A one-dimensional mixture of three Bose gases and one Fermi gas with contact repulsion

Spinless particles fill an infinite line, with ħ = 1, total density 1 and pair potentials λc δ(x − x′). We bound the ground-state energy per particle, E, at λ = 0.05, 0.2, 1 and 10.

Species | Density | Mass | c with A | c with B | c with C | c with D
A (boson) | 0.1 | 1 | 2 | 1 | 1 | 0
B (boson) | 0.2 | 1 | 1 | 6 | 4 | 6
C (boson) | 0.5 | 2 | 1 | 4 | 5 | 5
D (fermion) | 0.2 | 4 | 0 | 6 | 5 | –

Bounds on E and e(γ) are rounded outwards (lower ones down, upper ones up). Gaps come from the printed numbers.

A Lieb–Liniger gas of density n, inverse mass μ and coupling g has the energy density μn³e(γ)/2, with γ = g/(μn). Here e rises from γ at weak coupling to π²/3, and is enclosed from its integral equation, at the unrounded γ. The lowest state of any symmetry is bosonic, so this is a lower bound for any set of species that share μ and g. Split H into such pieces, where the μ's of those that hold a species add to at most its 1/mass, and the g's of those that hold a pair to at most its λc. The pieces' energies add to a lower bound. Like fermions never meet, so their coupling counts as ∞.

λ | Piece | n | μ | g | γ | e(γ) ≥ | Energy
0.05 | BCD | 0.9 | 0.25 | 0.2 | 0.889 | 0.5835 | 0.05317
0.05 | AB | 0.3 | 0.47 | 0.05 | 0.355 | 0.2730 | 0.00173
0.05 | AC | 0.6 | 0.25 | 0.05 | 0.333 | 0.2588 | 0.00699
0.05 | B | 0.2 | 0.28 | 0.05 | 0.893 | 0.5855 | 0.00066
So E ≥ 0.0625. Unused coupling: BD 0.1, CD 0.05.
0.2 | ABC | 0.8 | 0.22 | 0.2 | 1.14 | 0.7041 | 0.0397
0.2 | BCD | 0.9 | 0.22 | 0.6 | 3.03 | 1.359 | 0.1090
0.2 | CD | 0.7 | 0.03 | 0.16 | 7.62 | 2.108 | 0.0108
0.2 | A | 0.1 | 0.78 | 0.2 | 2.56 | 1.230 | 0.0005
0.2 | B | 0.2 | 0.56 | 0.4 | 3.57 | 1.491 | 0.0033
0.2 | C | 0.5 | 0.03 | 0.04 | 2.67 | 1.260 | 0.0024
So E ≥ 0.165. Unused coupling: BD 0.6, CD 0.24.
1 | ABC | 0.8 | 0.24 | 1 | 5.21 | 1.802 | 0.1107
1 | BCD | 0.9 | 0.25 | 2.9 | 12.9 | 2.480 | 0.2260
1 | BC | 0.7 | 0.01 | 0.096 | 13.7 | 2.518 | 0.0043
1 | A | 0.1 | 0.76 | 1 | 13.2 | 2.493 | 0.0009
1 | B | 0.2 | 0.5 | 2.004 | 20.0 | 2.725 | 0.0055
So E ≥ 0.347. Unused coupling: BC 0.004, BD 3.1, CC 1.004, CD 2.1.
10 | ABC | 0.8 | 0.25 | 7.9 | 39.5 | 2.981 | 0.1908
10 | BCD | 0.9 | 0.25 | 32.1 | 143 | 3.199 | 0.2915
10 | AB | 0.3 | 0.5 | 2.07 | 13.8 | 2.522 | 0.0170
10 | A | 0.1 | 0.25 | 10.03 | 401 | 3.257 | 0.0004
So E ≥ 0.499. Unused coupling: AB 0.03, AC 2.1, BB 17.93, BD 27.9, CC 10, CD 17.9.

From above, a group of species shares one Lieb–Liniger wavefunction, with μ averaged over its particles and g over its pairs. Groups that overlap are independent, and add the mean field λc n n′ for each two of their species. Separate domains divide the line; n is then the density inside one, and its energy is weighted by its share.

λ | Group | Domain (share) | n | μ | g | γ | e(γ) ≤ | Energy
0.05 | A | 1 (1) | 0.1 | 1 | 0.1 | 1.00 | 0.6393 | 0.00032
0.05 | BC | 1 (1) | 0.7 | 9/14 | 229/980 | 0.519 | 0.3778 | 0.04165
0.05 | D | 1 (1) | 0.2 | 0.25 | ∞ | ∞ | 3.290 | 0.00329
Mean field adds 0.04050, so E ≤ 0.0858.
0.2 | A | 1 (0.28) | 5/14 | 1 | 0.4 | 1.12 | 0.6966 | 0.0044
0.2 | D | 1 (0.28) | 5/7 | 0.25 | ∞ | ∞ | 3.290 | 0.0420
0.2 | BC | 2 (0.72) | 35/36 | 9/14 | 229/245 | 1.50 | 0.8606 | 0.1830
So E ≤ 0.230.
1 | A | 1 (0.21) | 10/21 | 1 | 2 | 4.20 | 1.625 | 0.0184
1 | D | 1 (0.21) | 20/21 | 0.25 | ∞ | ∞ | 3.290 | 0.0746
1 | BC | 2 (0.79) | 70/79 | 9/14 | 229/49 | 8.20 | 2.166 | 0.3826
So E ≤ 0.476.
10 | A | 1 (0.2) | 0.5 | 1 | 20 | 40.0 | 2.985 | 0.0373
10 | D | 1 (0.2) | 1 | 0.25 | ∞ | ∞ | 3.290 | 0.0823
10 | B | 2 (0.27) | 20/27 | 1 | 60 | 81.0 | 3.134 | 0.1720
10 | C | 3 (0.53) | 50/53 | 0.5 | 50 | 106 | 3.170 | 0.3527
So E ≤ 0.645.

Method | λ = 0.05 | λ = 0.2 | λ = 1 | λ = 10
E ≥, pieces of one species (0.03 s per λ) | 0.0270 | 0.061 | 0.101 | 0.118
E ≥, pieces of up to two species (0.09 s) | 0.0476 | 0.125 | 0.244 | 0.309
E ≥, pieces of up to three species (0.1 s) | 0.0625 | 0.165 | 0.347 | 0.499
E ≥, pieces of up to four species (0.1 s) | 0.0625 | 0.165 | 0.347 | 0.499
E ≤, all independent | 0.0876 | 0.304 | 1.312 | 12.219
E ≤, one group | 0.9870 | 0.987 | 0.987 | 0.987
E ≤, all apart | 0.1185 | 0.287 | 0.604 | 0.871
E ≤, best grouping | 0.0858 | 0.230 | 0.476 | 0.645
best gap/upper bound | 27% | 28% | 27% | 23%